Certifying the spin gap of the Petersen graph in the extended Hubbard model

The 10 sites have one orbital each, and the 15 bonds are 1–2–3–4–5, 1–5, 1–6, 2–7, 3–8, 4–9, 5–10, 6–8, 6–9, 7–9, 7–10 and 8–10. The Hamiltonian is H = −t Σ hᵢⱼ + U Σ nᵢ↑nᵢ↓ + V Σ (nᵢ − 1)(nⱼ − 1), where hᵢⱼ = Σσ (c†ᵢσ cⱼσ + h.c.) hops along a bond. Here t = 1, U = 3 and V = 1.5 on the bonds, so energies are in units of t.

For 11 electrons in this finite lattice model, E(S) is the lowest energy with total spin S. Which spin lies lowest, and by how much?

Bounds are rounded outwards (lower ones down, upper ones up). Gaps and percentages come from the rounded numbers.

The one-electron levels are −3, −1 (five times) and 2 (four times), so 11 free electrons leave an open shell, with nine in the five orbitals at −1. The table has the first four of the five possible spins.

S | multiplets | free electrons | E(S) ≤ (Lanczos vector)
1/2 | 27,720 | −15.00 | −9.719
3/2 | 19,800 | −12.00 | −7.157
5/2 | 4,950 | −9.00 | −4.641
7/2 | 440 | −6.00 | −2.189

The trial states suggest Δ = E(3/2) − E(1/2) ≈ 2.562, but a positive lower bound on Δ needs a lower bound on E(3/2) above −9.719. We minimize ⟨H⟩ over moments for which ⟨A†B⟩ is a positive semidefinite matrix, and verify the dual solution in interval arithmetic. The sector enters as ⟨A†Z⟩ = 0 for Z = Σnᵢ − 11 and the total Sᶻ − S and S⁺, which annihilate a multiplet's top state. Moments are averaged over the 120 permutations of the sites that preserve H. Rung 0 draws A and B from 1, cᵢσ, nᵢ, nᵢ↑nᵢ↓, cᵢ↑cᵢ↓ and the spins Sᵢ, and each later rung adds a family, all together with adjoints, spin-rotated images and i ↔ j.

rung | added | moments | seconds | E(1/2) ≥ | E(3/2) ≥ | Δ ≥ | Δ ≤
0 | – | 23 and 23 | 0.1 | −13.126 | −10.126 | −0.407 | 5.969
1 | nᵢ↓cᵢ↑ on the 10 sites | 31 and 31 | 0.1 | −13.126 | −10.126 | −0.407 | 5.969
2 | c†c and cc on all 45 pairs (the D, Q and G conditions) | 121 and 121 | 2.7 | −10.201 | −7.810 | 1.909 | 3.044
3 | Sᶻᵢcⱼ↑ + S⁻ᵢcⱼ↓ on the 15 bonds | 139 and 139 | 2.8 | −10.201 | −7.810 | 1.909 | 3.044
4 | nᵢcⱼ↑ on the 15 bonds | 170 and 170 | 2.8 | −10.174 | −7.806 | 1.913 | 3.017
5 | c†ⱼ↓cᵢ↑cᵢ↓ on the 15 bonds | 210 and 210 | 3.4 | −10.166 | −7.803 | 1.916 | 3.009
6 | Sᶻᵢcₖ↑ + S⁻ᵢcₖ↓ on the 30 pairs i, k two bonds apart | 320 and 320 | 8.1 | −10.127 | −7.802 | 1.917 | 2.970

Rung 2 is the first to prove Δ > 0, and the last bracket is 41% as wide as the expected gap. For the other spins, rung 0 without the condition on S⁺ gives E(S) ≥ −7.126 for all S ≥ 5/2. So the ground state is a doublet, and these bounds put every other spin at least 1.917 higher. The differences of each rung's two lower bounds, 3.000, 2.391, 2.391, 2.368, 2.363 and 2.325 from rung 1 on, are only estimates. At rung 6, a rotation-invariant mixture with only ⟨S²⟩ ≥ 15/4 has 151 moments and gives E(3/2) ≥ −9.309, a loss of 1.507. Keeping Sᶻ = 3/2 but dropping the condition on S⁺ gives −7.802, with no loss at these digits.

Some uncertified moments at rung 6, beside the symmetry-averaged trial states', are:

moment | S = 1/2, optimum | S = 1/2, trial | S = 3/2, optimum | S = 3/2, trial
⟨Sᶻ₁⟩ | 0.050 | 0.050 | 0.150 | 0.150
⟨h₁₂⟩ | 0.945 | 0.958 | 0.762 | 0.763
electrons per orbital at −3.000 | 1.981 | 1.986 | 1.952 | 1.947
electrons per orbital at −1.000 | 1.751 | 1.763 | 1.579 | 1.581
electrons per orbital at 2.000 | 0.066 | 0.050 | 0.289 | 0.288

For other values of V the first rungs give these lower bounds on Δ.

V | E(1/2) ≤ | E(3/2) ≤ | difference | rung 1 | rung 2 | rung 3 | rung 4 | rung 5 | rung 6
0 | −7.155 | −5.369 | 1.786 | 0.400 | 1.313 | 1.372 | 1.379 | 1.388 | 1.418
0.375 | −7.619 | −5.710 | 1.909 | 0.128 | 1.405 | 1.436 | 1.468 | 1.482 | 1.508
0.75 | −8.180 | −6.110 | 2.070 | −0.103 | 1.527 | 1.532 | 1.571 | 1.585 | 1.606
3 | −15.342 | −12.916 | 2.426 | −4.110 | 0.636 | 0.644 | 0.684 | 0.761 | 0.787